Interstitial ordering on the sodalite net, with V₁, V₃ and V₄

The infinite sodalite net has sites (2,1,0), (1,2,0), (2,0,1), (0,2,1), (1,0,2), (0,1,2), repeated with periods (2,2,2), (2,−2,2) and (−2,2,2), with metric R² = x² + y² + z². Each site has an occupation n = 0 or 1, and H = Σ V nᵢnⱼ, counting each pair once, with couplings labelled by symmetry class. The particles model guest atoms in the tetrahedral holes of a bcc metal, ignoring any lower symmetry of the host.

class | R² | example | pairs per site
1 | 2 | (2,1,0) to (1,2,0) | 2
3 | 6 | (1,2,0) to (2,0,1) | 4
4 | 8 | (2,1,0) to (0,1,2) | 2

Bound the least energy per site E₀ at each filling θ from 0 to 1/2, for (V₁, V₃, V₄) = (3, 2, 1), (6, 3, −2), (20, 17, 16), (20, 7, 5) and (20, 9, 16).

With spatial averages θ = ⟨n⟩ and P = ⟨nᵢnⱼ⟩, the energy per site is E = 2V₁P₁ + 4V₃P₃ + 2V₄P₄. An inequality that holds in every state of a small cluster can be averaged over all the cluster's symmetry images. That makes it a linear constraint on these moments in any configuration, periodic or not. Below, a, b, c, … are the values on a cluster's sites, in order, and brackets give the classes of their pairs. Coexisting domains of two structures attain the chord between their points (θ, E). Kanamori's method proves a chord to be E₀ by writing E minus the chord as a sum of nonnegative terms.

For (3, 2, 1), E = 6P₁ + 8P₃ + 2P₄. A search of periodic cells suggests these structures, with moments (θ, P₁, P₃, P₄):
I: the empty lattice; (0, 0, 0, 0); E = 0
II: particles only at (1,0,2), with periods (2,2,2), (2,−2,2), (−2,2,2) (6-site cell); (1/6, 0, 0, 0); E = 0
III: particles only where y ≡ 1 mod 2 (6-site cell); (1/3, 0, 0, 1/3); E = 2/3
IV: particles only at (2,0,1), (0,2,1), (0,1,2), with periods (2,2,2), (2,−2,2), (−2,2,2) (6-site cell); (1/2, 1/6, 1/6, 1/3); E = 3

Chord I–II is exact, as E = 6P₁ + 8P₃ + 2P₄ ≥ 0.
On the regular hexagon a (2,1,0), b (1,2,0), c (2,0,1), d (0,2,1), e (1,0,2), f (0,1,2) [ab, ac, bd, ce, df, ef in class 1; ad, ae, bc, bf, cf, de in 3; af, be, cd in 4], the integer N = a+b+c+d+e+f has ⟨N⟩ = 6θ and ⟨N²⟩ = 6θ + 12P₁ + 12P₃ + 6P₄, so (N−1)(N−2) ≥ 0 gives L₁ = 1 − 6θ + 6P₁ + 6P₃ + 3P₄ ≥ 0.
Chord II–III is exact, as E − (4θ − 2/3) = (2/3)L₁ + 2P₁ + 4P₃ ≥ 0.
On the equilateral triangle a (1,2,0), b (2,0,1), c (0,1,2) [all pairs in class 3], (a+b+c−1)(a+b+c−2) ≥ 0 gives L₂ = 1 − 3θ + 3P₃ ≥ 0.
On (2,1,0), (1,2,0), (2,0,1) [ab, ac in 1; bc in 3], (a+b+c−1)(a+b+c−2) ≥ 0 gives L₃ = 1 − 3θ + 2P₁ + P₃ ≥ 0.
On the sites of L₁, N = a+b+c+d+e+f has ⟨N⟩ = 6θ and ⟨N²⟩ = 6θ + 12P₁ + 12P₃ + 6P₄, so (N−2)(N−3) ≥ 0 gives L₄ = 1 − 4θ + 2P₁ + 2P₃ + P₄ ≥ 0.
Chord III–IV is exact, as E − (14θ − 4) = L₂ + L₃ + 2L₄ ≥ 0.

So at chemical potential μ the ground state has θ = 1/6 for 0 < μ < 4 and θ = 1/3 for 4 < μ < 14. A linear program at fixed θ also bounds E₀, starting from the range that the one-site moment leaves each term alone (Fréchet's inequalities). The table gives its bound at the θ of II, III and IV as larger clusters are admitted, and the worst gap there, relative to the 10/9 by which III beats a random arrangement with the same θ, which has E = 16/9.

θ | 1/6 | 1/3 | 1/2 | gap
each term alone (Fréchet) | 0 | 0 | 0 | 270%
plus L on ≤ 3 sites | 0 | 0 | 7/3 | 60%
plus L on ≤ 6 sites | 0 | 2/3 | 3 | 0

For (6, 3, −2), E = 12P₁ + 12P₃ − 4P₄. The candidates are:
I: θ = 0, E = 0
III: θ = 1/3, E = −4/3
V: vacancies only where z ≡ 1 mod 2 (6-site cell); (2/3, 1/3, 1/3, 2/3); E = 16/3

On (2,1,0), (0,1,2) [in class 4], L₅ = ⟨b(1−a)⟩ = θ − P₄ ≥ 0.
Chord I–III is exact, as E + 4θ = 4L₅ + 12P₁ + 12P₃ ≥ 0.
Chord III–V is exact, as E − (20θ − 8) = 2L₂ + 6L₃ + 4L₅ ≥ 0.
So θ = 1/3 for −4 < μ < 20.

For (20, 17, 16), E = 40P₁ + 68P₃ + 32P₄. The candidates are:
I: θ = 0, E = 0
II: θ = 1/6, E = 0
VI: particles only where z ≡ 0 mod 4 (12-site cell); (1/3, 1/6, 0, 0); E = 20/3
VII: particles only at (0,2,1), (1,0,2), (3,0,2), (0,1,2), (0,3,2), (2,0,3), with periods (4,0,0), (0,4,0), (0,0,4) (12-site cell); (1/2, 1/3, 1/6, 0); E = 74/3

Chord I–II is exact, as E = 40P₁ + 68P₃ + 32P₄ ≥ 0.
Chord II–VI is exact, as E − (40θ − 20/3) = (20/3)L₁ + 28P₃ + 12P₄ ≥ 0.
Chord VI–VII is exact, as E − (108θ − 88/3) = (28/3)L₂ + 20L₄ + 12P₄ ≥ 0.
So θ = 1/6 for 0 < μ < 40 and θ = 1/3 for 40 < μ < 108. At θ = 1/2 the linear program's bound, with Fréchet's inequalities always kept, drops from 74/3 to 20 without L₂ and 18 without L₄. No other single L matters there.

For (20, 7, 5), E = 40P₁ + 28P₃ + 10P₄. The candidates are:
I: θ = 0, E = 0
II: θ = 1/6, E = 0
III: θ = 1/3, E = 10/3
VIII: particles only at (1,2,0), (3,2,0), (2,0,1), (0,1,2), (0,3,2), (2,0,3), with periods (4,0,0), (0,4,0), (0,0,4) (12-site cell); (1/2, 0, 1/2, 0); E = 14

Chord I–II is exact, as E = 40P₁ + 28P₃ + 10P₄ ≥ 0.
Chord II–III is exact, as E − (20θ − 10/3) = (10/3)L₁ + 20P₁ + 8P₃ ≥ 0.
Chord III–VIII is exact, as E − (64θ − 18) = 8L₃ + 10L₄ + 4P₁ ≥ 0.
So θ = 1/6 for 0 < μ < 20 and θ = 1/3 for 20 < μ < 64. At θ = 1/2 the linear program's bound drops from 14 to 12 without L₃ and 34/3 without L₄. No other single L matters there.

For (20, 9, 16), E = 40P₁ + 36P₃ + 32P₄. The candidates are:
I: θ = 0, E = 0
II: θ = 1/6, E = 0
IX: particles only where x + 2y ≡ 0 mod 4 (12-site cell); (1/3, 0, 1/6, 0); E = 6
VIII: θ = 1/2, E = 18

Chord I–II is exact, as E = 40P₁ + 36P₃ + 32P₄ ≥ 0.
Chord II–IX is exact, as E − (36θ − 6) = 6L₁ + 4P₁ + 14P₄ ≥ 0.
Chord IX–VIII is exact, as E − (72θ − 18) = 18L₄ + 4P₁ + 14P₄ ≥ 0.
So θ = 1/6 for 0 < μ < 36 and θ = 1/3 for 36 < μ < 72. At θ = 1/2 the linear program's bound drops from 18 to 38/3 without L₄. No other single L matters there.

The searches whose results were kept took 0.02 s, with candidate clusters and inequalities already listed.